The low levels of Be₂He₂H₂¹³⁺ as a piece of the face-centred cubic lattice

Nuclei 1–6, of charges 4, 1, 2, 4, 2, 1, are fixed at (0,2,0), (1,0,1), (1,1,0), (1,3,0), (2,2,0) and (3,2,1), in units of 0.8/√2. An electron in ℝ³, at distances r₁, …, r₆ from them, has H = −½Δ − 4/r₁ − 1/r₂ − 2/r₃ − 4/r₄ − 2/r₅ − 1/r₆ in atomic units. Which levels lie below −10.58, and in what order?

Bounds are rounded outwards (lower ones down, upper ones up). Gaps come from the printed bounds.

The point group Cs makes the sites within {1,4}, {2,6} and {3,5} equivalent. Its 2 symmetry sectors are named here by a function that belongs to each, about the centroid, (s) being the invariant one. The second level of (s) is called 2(s). One s orbital on each of the 6 sites spans 3×(s) and 3×(x+y), and the 18 p orbitals span 9×(s) and 9×(x+y).

The table gives the distances Rᵢⱼ and, from their unrounded values, the potential of the other charges Zⱼ and ⟨H⟩ (rounded up) in each nucleus's own 1s orbital.
site | to 1 | to 2 | to 3 | to 4 | to 5 | to 6 | Σ Zⱼ/Rᵢⱼ | 1s energy
1 | 0 | 1.39 | 0.8 | 0.8 | 1.13 | 1.79 | 10.5 | −18.4
2 | 1.39 | 0 | 0.8 | 1.79 | 1.39 | 1.6 | 9.69 | −8.39
3 | 0.8 | 0.8 | 0 | 1.13 | 0.8 | 1.39 | 13.0 | −13.9

By Birman–Schwinger, the levels below −(4.6)²/2 are as many as the eigenvalues above 4.6 of Σ ZᵢPᵢₙ/n, where Zᵢ is site i's charge and Pᵢₙ projects on its shell n of Sturmians (hydrogen orbitals with exponent 4.6) in the inner product of −½Δ + 10.58. Past shell N, replacing 1/n by 0 can only lower that count, and by 1/(N+1) only raise it. The larger count is finite once 14/(N+1) < 4.6, from N = 3 on. Interval arithmetic gives these numbers of levels in each sector, and of states in all:
N | (s) | (x+y) | states | time
2 | ≥1 | ≥0 | ≥1 | 4 ms
3 | 2–6 | 1–2 | 3–8 | 10 ms
4 | 2–3 | 1–2 | 3–5 | 20 ms
6 | 3 | 2 | 5 | 80 ms
So exactly 5 states, not counting spin, lie below −10.58.

Moving the exponent from 4.6 until a count changes encloses each level E.
level | N=4 (0.1 s) | N=6 (0.2 s) | N=9 (2.1 s) | functions | last gap/(−E)
1(s) | [−21.3, −18.1] | [−20.4, −19.3] | [−20.11, −19.80] | 855 | 2%
2(s) | [−15.0, −12.9] | [−14.53, −14.02] | [−14.42, −14.28] | 855 | 1%
3(s) | [−11.7, −10.3] | [−11.46, −11.22] | [−11.420, −11.388] | 855 | 0.3%
1(x+y) | [−19.0, −14.1] | [−17.6, −15.7] | [−17.10, −16.55] | 855 | 3%
2(x+y) | [−12.2, −8.6] | [−11.56, −10.72] | [−11.38, −11.16] | 855 | 2%
Of 6 pairs of levels in different sectors, these columns order 3, 5 and 6. N = 9 proves 1(s) < 1(x+y) < 2(s) < 3(s) < 2(x+y).

The first excitation, to 1(x+y), costs between 2.70 and 3.56.

With all lengths times 0.5, N = 9 gives 1(s) in [−31.545, −31.446], 1(x+y) in [−20.95, −20.78], 2(s) in [−19.971, −19.898], 3(s) in [−16.111, −16.096] and 2(x+y) in [−12.35, −12.21]. So these levels have the same order at both sizes.